Consistent marginals for the spin-1 XXZ chain with single-ion anisotropy

Each site n ∈ ℤ has a spin Sₙ of length 1 (ħ = 1), and

H = Σₙ [SˣₙSˣₙ₊₁ + SʸₙSʸₙ₊₁ + 2 SᶻₙSᶻₙ₊₁ − 0.25 (Sᶻₙ)²].

Bound the ground-state energy per site, e, by requiring a cluster's density matrix to look translation invariant.

Gaps and percentages come from the printed, rounded numbers.

On S₁S₂S₃, sharing each term equally among its copies gives

K = (1/2) (Sˣ₁Sˣ₂ + Sʸ₁Sʸ₂ + Sˣ₂Sˣ₃ + Sʸ₂Sʸ₃) + Sᶻ₁Sᶻ₂ + Sᶻ₂Sᶻ₃ − (1/12) [(Sᶻ₁)² + (Sᶻ₂)² + (Sᶻ₃)²],

whose translates add up to H. The sectors of K begin at −1.957 for total Sᶻ = 0 (7 states), −2.4896 for ±1 (6), −0.533 for ±2 (3) and 1.75 for ±3 (1). So e ≥ −2.4896 (bounds are verified and rounded outwards). Averaged over translations, the true state has the same reduced density matrix (marginal) on S₁S₂ and S₂S₃, and minimizing ⟨K⟩ under that condition raises the bound to −2.4547. To see what matters, each row below requires one more operator to have the same mean on all its copies in the cluster. Each was picked for its gain and simplicity, from up to 13 tried at that step.

operator | copies' means in the previous optimal density matrix | e ≥ | part of the full gain so far
(Sᶻₙ)² | 0.940, 0.898, 0.940 | −2.4547 | 100%

The multipliers of these conditions add terms that cancel between translates. Rounded, they give the certificate

K′ = 0.5 (Sˣ₁Sˣ₂ + Sʸ₁Sʸ₂) + 0.5 (Sˣ₂Sˣ₃ + Sʸ₂Sʸ₃) + Sᶻ₁Sᶻ₂ + Sᶻ₂Sᶻ₃ + (29/48) (Sᶻ₁)² − (35/24) (Sᶻ₂)² + (29/48) (Sᶻ₃)².

On |1, 1, −1⟩, |1, 0, 0⟩, |1, −1, 1⟩, |0, 1, 0⟩, |0, 0, 1⟩, |−1, 1, 1⟩ the matrix is [[−0.25, 0.5, 0, 0, 0, 0], [0.5, 29/48, 0.5, 0.5, 0, 0], [0, 0.5, −2.25, 0, 0.5, 0], [0, 0.5, 0, −35/24, 0.5, 0], [0, 0, 0.5, 0.5, 29/48, 0.5], [0, 0, 0, 0, 0.5, −0.25]]. The sectors of K′ begin at −2.408 for total Sᶻ = 0, −2.45462 for ±1, −0.207 for ±2 and 1.75 for ±3. So e ≥ −2.4547.

On S₁…S₄, equal shares give −2.4808, and equal marginals on S₁S₂S₃ and S₂S₃S₄ give −2.4375.

operator | copies' means in the previous optimal density matrix | e ≥ | part of the full gain so far
SᶻₙSᶻₙ₊₁ | −0.898, −0.823, −0.898 | −2.4391 | 96%
(Sᶻₙ)²(Sᶻₙ₊₁)² | 0.895, 0.887, 0.895 | −2.4380 | 99%

Rounded, the multipliers of these conditions give

K″ = (1/3) (Sˣ₁Sˣ₂ + Sʸ₁Sʸ₂) + (1/3) (Sˣ₂Sˣ₃ + Sʸ₂Sʸ₃) + (1/3) (Sˣ₃Sˣ₄ + Sʸ₃Sʸ₄) + 0.25 Sᶻ₁Sᶻ₂ + 1.5 Sᶻ₂Sᶻ₃ + 0.25 Sᶻ₃Sᶻ₄ − (1/12) (Sᶻ₁)² − (1/24) (Sᶻ₂)² − (1/24) (Sᶻ₃)² − (1/12) (Sᶻ₄)² + (1/6) (Sᶻ₁)²(Sᶻ₂)² − (1/3) (Sᶻ₂)²(Sᶻ₃)² + (1/6) (Sᶻ₃)²(Sᶻ₄)².

The lowest sectors of K″ begin at −2.43792 for total Sᶻ = 0, −2.319 for ±1 and −1.945 for ±2. So e ≥ −2.4380. The full −2.4375 uses all the conditions, in a separate certificate.

Matrix-product states of bond dimension χ give e ≤ −2.4052 (χ = 2), −2.40829 (χ = 4) and −2.4085 (χ = 8 to 32). The best product state found has −2.2500, so the correlation energy is about 0.1585. The table's three lower bounds impose no condition, equal means for the terms of H, and equal marginals. The gap from the third to −2.4085 is given relative to the correlation energy.

cluster | states | no condition | terms of H | marginals | gap | time
S₁S₂ | 9 | −2.933 | −2.933 | −2.933 | 331% | 0.2 s
S₁S₂S₃ | 27 | −2.4896 | −2.4547 | −2.4547 | 29% | 0.03 s
S₁…S₄ | 81 | −2.4808 | −2.4375 | −2.4375 | 18% | 0.07 s
S₁…S₅ | 243 | −2.449 | −2.4152 | −2.4142 | 3.6% | 0.3 s

Hence −2.4142 ≤ e ≤ −2.4085. The lower bound comes from the marginals on S₁…S₅, by a separate certificate that is not printed. On S₁…S₅, operators outside H close 15% of the gap left at −2.4152.

uncertified mean | optimum on 3 spins | on 5 | trial state
SˣₙSˣₙ₊₁ + SʸₙSʸₙ₊₁ | −0.453 | −0.354 | −0.327
SᶻₙSᶻₙ₊₁ | −0.885 | −0.912 | −0.922
(Sᶻₙ)² | 0.926 | 0.943 | 0.949

The optimum has entropy 1.00 bits on S₁S₂S₃ but 1.39 on S₁S₂, a drop that no translation-invariant state can have. On S₁…S₅ the drop is 0.32 bits.

With coefficient g on O = (Sᶻₙ)², equal marginals within S₁…S₅ and freshly optimized trial states with χ ≤ 16 give:

g | e ≥ | e ≤ | product state | gap | ⟨O⟩ at the optimum | in the trial state
−0.125 | −2.2967 | −2.2901 | −2.1250 | 4.0% | 0.938 | 0.945
−0.25 | −2.4142 | −2.4085 | −2.2500 | 3.6% | 0.943 | 0.949
−0.375 | −2.5325 | −2.5274 | −2.3750 | 3.3% | 0.948 | 0.953
−0.5 | −2.6512 | −2.6468 | −2.5000 | 3.0% | 0.952 | 0.957
−0.75 | −2.8902 | −2.8867 | −2.7500 | 2.6% | 0.959 | 0.962